Ranking 4 shapes of H₆⁵⁺

Shape I: Sites 1–6 are fixed in the xy plane at (0,0), (1,1), (3,1), (5,1), (7,1) and (8,2), with x in units of 0.7 and y in units of 0.7√3.
Shape II: Sites 1–6 are fixed in the xy plane at (0,0), (1,1), (2,0), (3,1), (5,1) and (7,1), with x in units of 0.7 and y in units of 0.7√3.
Shape III: Sites 1–6 are fixed in the xy plane at (0,1), (1,0), (2,1), (4,1), (6,1) and (8,1), with x in units of 0.7 and y in units of 0.7√3.
Shape IV: Sites 1–6 are fixed in the xy plane at (0,1), (0,3), (1,0), (1,2), (1,4) and (3,2), with x in units of 0.7 and y in units of 0.7√3.
Each site holds a proton. An electron in ℝ³ has H = −½Δ − Σ Zᵢ/rᵢ in atomic units, Zᵢ being the 6 charges and rᵢ its distances to them. How do I, II, III and IV rank by the ground energy E, and by E + U with the nuclear repulsion U?

Bounds are rounded outwards (lower ones down, upper ones up). Differences and the percentage come from the printed bounds.

First, each one's point group, its repulsion, and the upper bound from an atomic orbital exp(−Zᵢrᵢ) on the best site:
I (C₂h): U = 5/1.4 + 2/√5.88 + 2/2.8 + 2/√13.72 + 1/4.2 + 2/√25.48 + 1/√37.24 is in [6.4486, 6.4487]. Site 3 feels the potential 2/1.4 + 1/2.42 + 1/2.8 + 1/3.70 ≈ 2.47, and gives E ≤ −2.74.
II (Cs): U = 7/1.4 + 2/√5.88 + 2/2.8 + 2/√13.72 + 1/4.2 + 1/√25.48 is in [7.5152, 7.5153]. Site 4 feels the potential 3/1.4 + 1/2.42 + 1/2.8 ≈ 2.91, and gives E ≤ −3.08.
III (Cs): U = 6/1.4 + 1/√5.88 + 3/2.8 + 1/√13.72 + 2/4.2 + 1/√25.48 + 1/5.6 is in [6.8923, 6.8924]. Site 3 feels the potential 3/1.4 + 1/2.8 + 1/4.2 ≈ 2.74, and gives E ≤ −2.92.
IV (C₂v): U = 5/1.4 + 5/√5.88 + 2/2.8 + 2/√13.72 + 1/√23.52 is in [7.0938, 7.0939]. Site 4 feels the potential 3/1.4 + 2/2.42 ≈ 2.97, and gives E ≤ −3.13.

By Lieb's monotonicity theorem, E can't fall if none of the 15 distances shrinks.
E(II) ≤ E(III): going from one to the other stretches R₁₄ from 2.42 to 2.8, R₁₅ from 3.70 to 4.2, R₁₆ from 5.05 to 5.6, R₂₄ from 1.4 to 2.42, R₂₅ from 2.8 to 3.70, R₂₆ from 4.2 to 5.05 and 2 more.

Write E = −k²/2. Relative to −½Δ + k²/2, each k/rᵢ has the eigenvalue 1/n on the nth shell of Sturmians (hydrogen orbitals with exponent k) about its site. Raising these to 1/(N+1) past shell N can only strengthen the attraction, and dropping them only weaken it, so finite matrices enclose E (Birman–Schwinger). The table has these enclosures, and how many of the 6 pairs they order.
N | I | II | III | IV | by E | by E+U | time
2 | [−4.01, −1.91] | [−4.26, −2.45] | [−4.14, −2.17] | [−4.09, −2.20] | 0 | 0 | 50 ms
4 | [−3.17, −2.63] | [−3.65, −3.21] | [−3.40, −2.85] | [−3.46, −3.14] | 1 | 1 | 80 ms
6 | [−3.06, −2.92] | [−3.56, −3.44] | [−3.27, −3.10] | [−3.404, −3.351] | 6 | 5 | 0.2 s
8 | [−3.034, −2.994] | [−3.545, −3.514] | [−3.243, −3.193] | [−3.395, −3.376] | 6 | 5 | 0.5 s
10 | [−3.028, −3.010] | [−3.541, −3.527] | [−3.237, −3.216] | [−3.3916, −3.3821] | 6 | 6 | 2.2 s

With the best bounds above, the differences in E are IV − II in [0.135, 0.159], III − IV in [0.145, 0.176] and I − III in [0.188, 0.227]. So II < IV < III < I. The widest enclosure is 4.2% of the least difference between II and I, 0.499. The single orbitals wrongly put IV below II. The differences in E + U are III − I in [0.216, 0.256], IV − III in [0.025, 0.057] and II − IV in [0.262, 0.287]. So I < III < IV < II.